Ground-state conditions that use the Hamiltonian: 6 electrons in 6 orbitals of alanine with its C4–O6 bond stretched to 1.85 Å

Alanine (C₃H₇NO₂, SMILES CC(N)C(=O)O, with its heavy atoms numbered from the left), with its C4–O6 bond stretched from 1.34 to 1.85 Å. Bond lengths in Å: C2–C4 1.53; C2–H10 1.10. We keep 6 electrons in 6 localized RHF/6-31G orbitals, and freeze the other 42. Filled in the mean field: 1 = σ(C2–C4), 2 = σ(C2–H10), 3 = σ(C4–O6). Empty: 4 = σ*(C4–O6), 5 = σ*(C2–C4), 6 = σ*(C2–H10).

H = Σ h_pq E_pq + ½ Σ (pq|rs)(E_pq E_rs − δ_qr E_ps), where E_pq = a_p†a_q + b_p†b_q, and a and b annihilate up and down electrons. Our bounds are for this finite model, defined by these rounded integrals, with h_pq = h_qp, (pq|rs) = (qp|rs) = (rs|pq) and all others zero. Repulsion integrals under 15 were replaced by their mean field. All energies are in millihartree.
h11 = −3014, h22 = −2627, h33 = −2363, h44 = −1961, h55 = −2037, h66 = −1722, h12 = −142, h13 = −55, h14 = −39, h15 = 3, h16 = −52, h23 = −6, h25 = −67, h26 = −205, h34 = −159, h35 = 99, h45 = 118, h46 = −24, h56 = 1
(11|11) = 702, (11|22) = 401, (11|33) = 344, (11|44) = 425, (11|55) = 622, (11|66) = 395, (22|22) = 687, (22|33) = 221, (22|44) = 235, (22|55) = 441, (22|66) = 636, (33|33) = 628, (33|44) = 536, (33|55) = 320, (33|66) = 214, (44|44) = 563, (44|55) = 390, (44|66) = 229, (55|55) = 618, (55|66) = 439, (66|66) = 639
(12|12) = 16, (13|13) = 17, (14|14) = 29, (15|15) = 147, (16|16) = 15, (25|25) = 24, (26|26) = 159, (34|34) = 165, (35|35) = 18, (45|45) = 26, (56|56) = 24
(11|12) = 16, (11|13) = −16, (11|14) = −25, (11|15) = −37, (11|25) = 34, (11|26) = 88, (11|34) = 103, (11|35) = −42, (11|45) = 18, (22|12) = 20, (22|13) = −17, (22|15) = 88, (22|16) = 26, (22|34) = 28, (22|35) = −36, (33|13) = 32, (33|14) = 32, (33|15) = −63, (33|26) = 15, (33|34) = −82, (33|35) = 32, (33|45) = −36, (44|13) = 25, (44|14) = 17, (44|15) = −99, (44|25) = 18, (44|26) = 24, (44|34) = 23, (44|35) = 18, (55|13) = −20, (55|14) = −18, (55|15) = 20, (55|25) = 22, (55|26) = 110, (55|34) = 85, (55|35) = −43, (55|45) = 17, (66|13) = −19, (66|15) = 93, (66|16) = 20, (66|34) = 27, (66|35) = −36
(12|25) = 16, (12|56) = 15, (13|14) = 19, (13|15) = −24, (14|45) = −22, (15|26) = 41, (15|34) = −38, (15|35) = −15, (16|56) = 17, (25|56) = 21, (34|35) = −28, (34|45) = 27

We want to raise a lower bound on the energy E of the lowest singlet by using that it is an eigenstate, and not just any state. The variational 2-RDM (two-electron reduced density matrix) lower bound, or bootstrap, is a semidefinite program. Its unknowns are the one- and two-body moments (expectation values), and it minimizes ⟨H⟩ under conditions that the true state meets. The moments that it finds, the minimizer, need not be those of any state. They can be taken real, and averaged over spin rotations. They obey the sum rules ⟨N⟩ = 6, ⟨E_pq N⟩ = 6⟨E_pq⟩ and ⟨S²⟩ = 0, with ⟨b_p†a_q S₊⟩ = 0 since S₊ = Σ a_p†b_p annihilates a singlet. The usual conditions are ⟨O†O⟩ ≥ 0 for every O that removes two electrons (the P condition), adds two (Q) or moves one (G), and each splits into a singlet and a triplet block by the spin of O. We first tried the removal, attachment and spin-flip conditions below on top of P, Q and G, with thresholds just under the exact ones, but together they closed under 1% of the gap. So, to give them more to do, we start with P and G alone. At each step we try further conditions, going on to larger ones, up to a limit, if none gains much. We shortlist them by their results, and from that list keep the cheapest that gains at least half as much as the best.

For orbital 1, say, α1 = a1†a1, β1 = b1†b1, α1′ = 1 − α1, n1 = E11, m1 = 2 − n1, S1 is its spin, and z1, s1 and d1 project on zero, single and double occupation. A configuration lists the number of electrons in each orbital. The upper bound comes from a trial state, here the lowest singlet eigenvector, at −10253.554. Its main configurations, with their weights rounded down, are 222000 95.4%, 220200 2.4%, 202002 0.79%, 022020 0.54%, 220110 0.23%, 112011 0.11%. Numbers are computed in floating point unless they are called proved. Proved bounds are rounded outwards. Unproved energies and gains can be off by 1 in their last digit, as we round them so that they add up. Working uses the printed numbers, an expectation value given without working uses the unrounded moments, and a 0 may be a small number rounded.

Erdahl's T1 condition is ⟨O†O + OO†⟩ ≥ 0 for any sum O of products of three annihilators. The three-body terms cancel.
If O takes the state into sectors whose energies are all at least E + Δ, then ⟨O†[H, O]⟩ ≥ Δ⟨O†O⟩. With O a combination of single annihilators (removal) or creators (attachment), this is a matrix condition on the two-body moments, as in the extended Koopmans theorem. For spin flips, O is a combination of the a_p†b_q, and we add the same inequality for O†, which cancels the three-body terms.

We need proved thresholds Δ. The trial state proves E ≤ −10253.554, and P, Q, G and all of T1 prove these bounds on the neighbouring sectors, all rounded outwards.
Removing an electron gives a doublet, at least −9667.972. So removal energies are at least −9667.972 − (−10253.554) ≥ 585.
Adding an electron gives a doublet, at least −10044.399. So attachment energies are at least −10044.399 − (−10253.554) ≥ 209.
Flipping a spin gives a triplet, at least −9964.862. So spin-flip energies are at least −9964.862 − (−10253.554) ≥ 288.

Step 1. P and G give −10258.573, which leaves a gap of 5.019. We show a few of the moments, rounded, in units of 10⁻⁴. We mostly pick ones that differ a lot from the trial state's, or that a test below depends on.
moment | meaning | trial state | minimizer
d6 | σ*(C2–H10) doubly occupied | 84 | 95
z3 | σ(C4–O6) empty | 273 | 250
m1n4 | holes in σ(C2–C4) times electrons in σ*(C4–O6) | 29 | 232
S2·S3 | spin correlation of σ(C2–H10) and σ(C4–O6) | 0 | −56
S2·S6 | spin correlation of σ(C2–H10) and σ*(C2–H10) | −9 | −12
E41² | a pair from σ(C2–C4) to σ*(C4–O6) | −253 | −1090
E43² | a pair from σ(C4–O6) to σ*(C4–O6) | −3093 | −3187
Against the trial state, the minimizer changes the terms of H that move no electrons by +6.57. Among the others, it saves most on moving a pair from σ(C2–C4) to σ*(C4–O6) (−2.43), then a pair from σ(C4–O6) to σ*(C4–O6) (−1.54), then a pair from σ(C2–H10) to σ*(C2–C4) (−1.04).
With K = n4 + n5 + n6 electrons excited, ⟨K(K − 1)⟩/⟨K⟩ would be 1 for double excitations alone. It is 1.04 in the trial state and 1.62 in the minimizer, whose excitations come in larger bunches.

The largest Δ at which each condition holds in the trial state is 614 for removal, 226 for attachment and 305 for spin flips, and in the minimizer 618, 231 and 147. That leaves out the eigenvectors of the right-hand side's matrix with eigenvalues under 0.0001.

At each step we search separately for broken removal, attachment and spin-flip inequalities, and reserve up to two numbered tests for them in this step, and up to one in each later step, even if other kinds of test promise more. To find the other numbered tests, we scan thousands of simple inequalities at the minimizer, and pick a few that it breaks, favouring short ones with a large estimated gain. For contrast, we sometimes add one that it meets.

(1) This tests the energy of flipping a spin in σ(C2–H10) and σ(C4–O6), with O = −a2†b2 + a3†b3. We write out the commutator's largest terms, with the moments as plain numbers, and add the others last.
⟨[O†, [H, O]]⟩ = ⟨−41 E51E62 + 38 E51E43 + (224/3) E53E34 − (112/3) E54m3 + 440 S3·S4 − 82 E43m3 + 38 E51E34 + …⟩ = −41(−0.0807) + 38(0.0739) + (224/3)(−0.0126) − (112/3)(−0.0249) + 440(−0.0017) − 82(−0.0079) + 38(−0.0159) + 1.08 ≈ 6.48
⟨O†O + OO†⟩ = ⟨m2 + m3 − 2 z2 − 2 z3 − (8/3) S2·S3⟩ = 0.0347
With Δ = 288, ⟨[O†, [H, O]]⟩ − Δ⟨O†O + OO†⟩ = 6.48 − 288(0.0347) ≈ −3.51, which is impossible. The trial state gives 3.92. Mixing in 3.51/7.43 ≈ 47% of the trial state would repair it, so alone it can close at most that much of the gap.

(2) An odd number of electrons in σ(C2–H10) leaves a net spin. With Y = m2 − 1 and T = S2 + 2 S6, Y + 2Tz is odd, so its square is at least 1, and averaging over rotations gives 3Y² + 4T² ≥ 3.
⟨Y²⟩ = ⟨1 − m2 + 2 z2⟩ = 10000 − 228 + 2(69) = 9910
⟨T²⟩ = ⟨¾ s2 + 3 s6 + 4 S2·S6⟩ = ¾(89) + 3(5) + 4(−12) ≈ 34
⟨3Y² + 4T² − 3⟩ = 3(9910) + 4(34) − 30000 = −134, which is impossible. The trial state gives 6.2.

T2 is like T1, but for products of a creator followed by two annihilators. Braces limit O to some orbitals. Doublet or quartet limits O to that spin.
A condition's cost is its number of Lagrange multipliers: one for an equation or inequality, and r(r + 1)/2 for each spin block with r rows, which makes 2034 for P, Q and G. Its least eigenvalue is that of its matrix at the current minimizer, in the moments' units, with a row for each distinct product of operators. Its gain is the rise in the bound when we add it and solve again.
To search for good orbitals for a type of condition, we estimate the gains of many choices, solve with up to three of the most promising, and list the best. Other candidates may just take the orbitals of a numbered test. In all we solve with 13 conditions, and list 9.
condition | cost | least eigenvalue | gain
(1) alone | 1 | – | 0.079
quartet T2 on {2,6} | 3 | −5.9 | 0.234
attachment energies ≥ 209 | 21 | – | 0.000
removal energies ≥ 585 | 21 | – | 0.000
(2) for every choice of orbitals | 30 | – | 0.232
T1 on {1,4,5} | 37 | −42 | 1.303
triplet Q | 120 | −11 | 0.070
singlet Q | 231 | −204 | 2.574
spin-flip energies ≥ 288 | 666 | – | 0.256
We keep T1 on {1,4,5}, and the gap falls to 3.716.

Step 2.
moment | meaning | trial state | minimizer
d6 | σ*(C2–H10) doubly occupied | 84 | 94
m1n4 | holes in σ(C2–C4) times electrons in σ*(C4–O6) | 29 | 162
m2m3 | holes in σ(C2–H10) times holes in σ(C4–O6) | 11 | 130
n5n6 | electrons in σ*(C2–C4) times electrons in σ*(C2–H10) | 16 | 108
E43² | a pair from σ(C4–O6) to σ*(C4–O6) | −3093 | −3190
⟨K(K − 1)⟩/⟨K⟩ is 1.62, against 1.04 in the trial state.

(3) W = 3 S2·S6 + S1·S6 vanishes unless σ*(C2–H10) has an unpaired electron. If only orbital 2 has one too, W ≥ −9/4, and if only 1 has, W ≥ −¾. If both have, W is 1 in the quartet and −1 ± ½√7 in the doublets. So, rounding down, W ≥ −(19/8) s6.
⟨(19/8) s6 + 3 S2·S6 + S1·S6⟩ = (19/8)(7) + 3(−11) + (−4) ≈ −20.4, which is impossible. The trial state gives 3.8. So alone it can close at most 20.4/24.2 ≈ 84% of the gap.

(4) This tests the amplitude for moving a pair from σ*(C2–C4) to σ*(C2–H10) with the T2 operators u = E56a2, v = E12a2 and w = E65a2, writing (u,v) for ⟨u†v + vu†⟩.
(u,u) = ⟨n6 + ½ m2n5 − ½ m2n6 − ½ n5n6 − 2 S5·S6⟩ = 194 + ½(131) − ½(369) − ½(108) − 2(4) = 13
(v,v) = ⟨½ m1 + z2 − ½ m1m2⟩ = ½(176) + 80 − ½(102) = 117
(w,w) = ⟨n5 − ½ m2n5 + ½ m2n6 − ½ n5n6 − 2 S5·S6⟩ = 207 − ½(131) + ½(369) − ½(108) − 2(4) = 264
(u,v) = ⟨½ E12E65⟩ = ½(−96) = −48
(u,w) = ⟨E65²⟩ = 92
(v,w) = ⟨½ E21E65⟩ = ½(−29) = −14.5
For O = 3u + v − w, (O,O) = 9(13) + 117 + 264 + 6(−48) − 6(92) − 2(−14.5) = −313, which is impossible. The trial state gives 240. So alone it can close at most 313/553 ≈ 57% of the gap.

Three sets in braces give the orbitals for each of O's three factors. We can ask that a few orbitals have a positive reduced density matrix, with only the electron numbers and spins that the other orbitals can complete. Its higher moments are new unknowns, shared with any other condition on those orbitals. The stability condition is ⟨[O†, [H, O]]⟩ ≥ 0 for every combination O of the E_pq, which keeps N and S and so can't lower the energy. A density matrix has a row for each allowed state. Higher moments are chosen to make the least eigenvalue as large as possible, even where kept conditions share them.
We solve with 14 conditions, and list 11.
condition | cost | least eigenvalue | gain
(4) alone | 1 | – | 0.191
(3) alone | 1 | – | 0.125
attachment energies ≥ 209 | 21 | – | 0.000
removal energies ≥ 585 | 21 | – | 0.000
quartet T2 on {2,5,6} | 45 | −11 | 0.338
density matrix of {1,2,6} | 105 | −4.8 | 0.622
T1 on {2,5}{3,6}{2,5,6} | 115 | −18 | 0.753
triplet Q | 120 | −12 | 0.026
singlet Q | 231 | −162 | 1.440
stability condition | 666 | – | 0.000
spin-flip energies ≥ 288 | 666 | – | 0.007
The last addition has cut the gain of spin-flip energies ≥ 288 from 0.256 to 0.007. We keep T1 on {2,5}{3,6}{2,5,6}, and the gap falls to 2.963.

Step 3.
moment | meaning | trial state | minimizer
m1n4 | holes in σ(C2–C4) times electrons in σ*(C4–O6) | 29 | 152
m3n4 | holes in σ(C4–O6) times electrons in σ*(C4–O6) | 1062 | 1133
n4n5 | electrons in σ*(C4–O6) times electrons in σ*(C2–C4) | 46 | 168
E43² | a pair from σ(C4–O6) to σ*(C4–O6) | −3093 | −3186
E31E41 | electrons from σ(C2–C4) to σ(C4–O6) and from σ(C2–C4) to σ*(C4–O6) | 9 | −111
⟨K(K − 1)⟩/⟨K⟩ is 1.52, against 1.04 in the trial state.

(5) This tests the amplitude for moving a pair from σ(C2–C4) to σ*(C2–C4) with the Q operators u = a1†b1†, v = a3†b4† and w = a5†b5†.
⟨u†u⟩ = ⟨α1′β1′⟩ = ⟨z1⟩ = 72
⟨v†v⟩ = ⟨α3′β4′⟩ = ⟨½ m3 − ¼ m3n4 − ⅓ S3·S4⟩ = ½(600) − ¼(1133) − ⅓(−17) ≈ 22.4
⟨w†w⟩ = ⟨α5′β5′⟩ = ⟨1 − n5 + d5⟩ = 10000 − 193 + 72 = 9879
⟨u†v⟩ = ⟨a3†b4†b1a1⟩ = ⟨½ E31E41⟩ = ½(−111) = −55.5
⟨u†w⟩ = ⟨a5†b5†b1a1⟩ = ⟨½ E51²⟩ = ½(−1554) = −777
⟨v†w⟩ = ⟨a5†b5†b4a3⟩ = ⟨½ E53E54⟩ = ½(1) = 0.5
For O = 12u + 11v + w, ⟨O†O⟩ = 144(72) + 121(22.4) + 9879 + 264(−55.5) + 24(−777) + 22(0.5) ≈ −10332, which is impossible. The trial state gives 4657. So alone it can close at most 10332/14989 ≈ 69% of the gap.

We solve with 11 conditions, and list 8.
condition | cost | least eigenvalue | gain
(5) alone | 1 | – | 0.112
attachment energies ≥ 209 | 21 | – | 0.000
removal energies ≥ 585 | 21 | – | 0.000
T1 on {3}{1,3}{3,4,5} | 31 | −10 | 0.083
quartet T2 on {1,3,4} | 45 | −88 | 0.386
triplet Q | 120 | −8.0 | 0.118
singlet Q | 231 | −128 | 0.947
spin-flip energies ≥ 288 | 666 | – | 0.000
The last addition has raised the gain of triplet Q from 0.026 to 0.118. We keep singlet Q, and the gap falls to 2.016.

Step 4.
moment | meaning | trial state | minimizer
m2m3 | holes in σ(C2–H10) times holes in σ(C4–O6) | 11 | 99
m2n4 | holes in σ(C2–H10) times electrons in σ*(C4–O6) | 11 | 91
m3n5 | holes in σ(C4–O6) times electrons in σ*(C2–C4) | 82 | 158
n5n6 | electrons in σ*(C2–C4) times electrons in σ*(C2–H10) | 16 | 84
E41² | a pair from σ(C2–C4) to σ*(C4–O6) | −253 | −531
Against the trial state, the minimizer changes the terms of H that move no electrons by +3.70. Among the others, it saves most on moving a pair from σ(C2–C4) to σ*(C4–O6) (−0.81), then a pair from σ(C4–O6) to σ*(C4–O6) (−0.60), then an electron from σ(C2–H10) to σ*(C2–C4) (−0.58).
⟨K(K − 1)⟩/⟨K⟩ is 1.46, against 1.04 in the trial state.

(6) This tests the amplitude for moving an electron from σ(C2–H10) to σ*(C2–C4) with the T2 operators u = E52a6, v = E56a2, w = E65a2 and x = n4a6.
(u,u) = ⟨n6 + ½ m2n5 − ½ m2n6 − ½ n5n6 − 2 S2·S5⟩ = 13
(v,v) = ⟨n6 + ½ m2n5 − ½ m2n6 − ½ n5n6 − 2 S5·S6⟩ = 20
(w,w) = ⟨n5 − ½ m2n5 + ½ m2n6 − ½ n5n6 − 2 S5·S6⟩ = 290
(x,x) = ⟨n4 + 2 d4⟩ = 1093
(u,v) = ⟨−½ n6 − ¼ m2n5 + ¼ m2n6 + ¼ n5n6 + S2·S5 − S2·S6 + S5·S6⟩ = 0
(u,w) = ⟨−½ E65²⟩ = −28
(u,x) = ⟨E52n4⟩ = −175
(v,w) = ⟨E65²⟩ = 55
(v,x) = ⟨−½ E52n4⟩ = 87
(w,x) = 0
For O = 7u − 3v + w + x, (O,O) = 49(13) + 9(20) + 290 + 1093 − 42(0) + 14(−28) + 14(−175) − 6(55) − 6(87) + 2(0) = −1494, which is impossible. The trial state gives 1067. So alone it can close at most 1494/2561 ≈ 58% of the gap.

(7) An odd number of electrons in σ(C2–C4), σ(C4–O6) and σ*(C2–C4) leaves a net spin. With Y = m1 + m3 − n5 − 1 and T = S1 + S3 + S5, Y + 2Tz is odd, so 3Y² + 4T² ≥ 3.
⟨Y²⟩ = ⟨1 − m1 − m3 + 3 n5 + 2 z1 + 2 z3 + 2 d5 + 2 m1m3 − 2 m1n5 − 2 m3n5⟩ = 10000 − 167 − 590 + 3(193) + 2(69) + 2(283) + 2(70) + 2(78) − 2(292) − 2(158) = 9922
⟨T²⟩ = ⟨¾ s1 + ¾ s3 + ¾ s5 + 2 S1·S3 + 2 S1·S5 + 2 S3·S5⟩ = ¾(29) + ¾(24) + ¾(52) + 2(5) + 2(−18) + 2(−10) ≈ 33
⟨3Y² + 4T² − 3⟩ = 3(9922) + 4(33) − 30000 = −102, which is impossible. The trial state gives 38. So alone it can close at most 102/140 ≈ 73% of the gap.

We solve with 20 conditions, and list 12. From a long list like this one we also drop some at random, but never the best of all.
condition | cost | least eigenvalue | gain
(7) alone | 1 | – | 0.057
(6) alone | 1 | – | 0.112
(7) for every choice of orbitals | 20 | – | 0.057
removal energies ≥ 585 | 21 | – | 0.000
attachment energies ≥ 209 | 21 | – | 0.000
quartet T2 on {1,3,4} | 45 | −5.5 | 0.052
quartet T2 on {1,4,5} | 45 | −9.7 | 0.168
T1 on {1,4}{3,5}{1,3,4} | 115 | −12 | 0.412
triplet Q | 120 | −14 | 0.098
density matrices of {1,3,4} and {3,4,5} | 210 | −1.8 | 0.555
T1 on {1,3,4,5} | 220 | −15 | 0.665
spin-flip energies ≥ 288 | 666 | – | 0.000
We keep T1 on {1,4}{3,5}{1,3,4}, and the gap falls to 1.604.

Step 5.
moment | meaning | trial state | minimizer
m1n5 | holes in σ(C2–C4) times electrons in σ*(C2–C4) | 263 | 289
m2m3 | holes in σ(C2–H10) times holes in σ(C4–O6) | 11 | 65
m2n5 | holes in σ(C2–H10) times electrons in σ*(C2–C4) | 22 | 82
E43² | a pair from σ(C4–O6) to σ*(C4–O6) | −3093 | −3124
E41E53 | electrons from σ(C2–C4) to σ*(C4–O6) and from σ(C4–O6) to σ*(C2–C4) | −450 | −615
⟨K(K − 1)⟩/⟨K⟩ is 1.32, against 1.04 in the trial state.

(8) The spin of σ(C2–H10) can't pair fully with σ(C2–C4) and σ*(C2–H10) at once. They have spin j ≤ 1, and its product with a spin ½ is at least −(j + 1)/2. So S2·(S1 + S6) ≥ −s2.
⟨s2 + S1·S2 + S2·S6⟩ = 15.7 + (−5.1) + (−8.9) = 1.7, so it holds. The trial state gives 2.86.

(9) This tests the amplitude for moving two electrons from σ(C2–C4) and σ*(C2–C4) to σ(C2–H10) and σ*(C2–H10) with the T1 operators u = a1a5b5, v = a2a5b6 and w = a1a4b4.
(u,u) = ⟨α1α5β5 + α1′α5′β5′⟩ = ⟨½ m1 + d5 − ½ m1n5⟩ = ½(165) + 70 − ½(289) = 8
(v,v) = ⟨α2α5β6 + α2′α5′β6′⟩ = ⟨½ m2 − ¼ m2n5 − ¼ m2n6 + ¼ n5n6 + ⅓ S2·S5 − ⅓ S2·S6 − ⅓ S5·S6⟩ = ½(197) − ¼(82) − ¼(364) + ¼(66) + ⅓(2) − ⅓(−9) − ⅓(−3) ≈ 8.2
(w,w) = ⟨α1α4β4 + α1′α4′β4′⟩ = ⟨½ m1 + d4 − ½ m1n4⟩ = ½(165) + 259 − ½(71) = 306
(u,v) = ⟨a2†b6†b5a1⟩ = ⟨⅓ E21E65 + ⅙ E61E25⟩ = ⅓(−26) + ⅙(−10) ≈ −10.3
(u,w) = ⟨a5†b5†b4a4⟩ = ⟨½ E54²⟩ = ½(81) = 40.5
(v,w) = 0
For O = 7u + 6v − w, (O,O) = 49(8) + 36(8.2) + 306 + 84(−10.3) − 14(40.5) − 12(0) = −439, which is impossible. The trial state gives 245. So alone it can close at most 439/684 ≈ 64% of the gap.

We solve with 32 conditions, and list 12.
condition | cost | least eigenvalue | gain
(9) alone | 1 | – | 0.032
(9) with any coefficients | 6 | −5.0 | 0.034
attachment energies ≥ 209 | 21 | – | 0.000
removal energies ≥ 585 | 21 | – | 0.000
quartet T2 on {1,2,6} | 45 | −4.9 | 0.110
triplet Q | 120 | −13 | 0.063
T1 on {1,2,5,6} | 220 | −11 | 0.304
quartet T2 on {1,3,4,5} | 300 | −7.5 | 0.332
spin-flip energies ≥ 288 | 666 | – | 0.000
T1 on {1,2,3,4,5} | 875 | −17 | 0.701
T2 on {1,3,4,5}†{3,5}{1,3,4,5} | 1386 | −7.8 | 0.324
T1 on {1,2,5}{3,4,5,6}{1,3,4,5,6} | 1786 | −20 | 0.909
We keep T1 on {1,2,3,4,5}, and the gap falls to 0.903.

How much does the threshold matter? The least spin-flip energy, from the sectors' lowest eigenvalues, is 303.6. We impose the spin-flip condition with several thresholds, valid or not.
Δ | bound at the start | with our other additions
88 | −10258.573 | −10254.457
288 | −10258.317 | −10254.457
310 | −10257.974 | −10253.818
355 | over 100 above the trial state | over 100 above the trial state
405 | over 100 above the trial state | over 100 above the trial state
From Δ = 355 on, a result lies above the trial state's −10253.554. So a threshold that is only guessed can give a false bound.

T2′ extends T2 by letting each of its two squares add its own single annihilators, on any of the same orbitals, to O.
Our five additions cost 1373. Leaving out each addition in turn would lose 0.000, 0.014, 0.553, 0.000 and 0.701. So T1 on {1,4}{3,5}{1,3,4}, for one, could now be dropped. For comparison, P, Q and G leave 2.369 alone, or 0.031 with all of T2′.

For the conditions that we kept, the Lagrange multipliers write H as a constant plus terms with nonnegative expectation values (a sum-of-squares certificate, too long to print). Rounding them and the trial state, checking in exact arithmetic and rounding the result outwards proves −10254.458 ≤ E ≤ −10253.554.
Evaluating the certificate in the trial state shows where the remaining gap is, rounded so as to add up: 0.090 in P, 0.412 in G, 0.031 in T1 on {2,5}{3,6}{2,5,6}, 0.049 in singlet Q and 0.321 in T1 on {1,2,3,4,5}. The other conditions have under 0.001 each.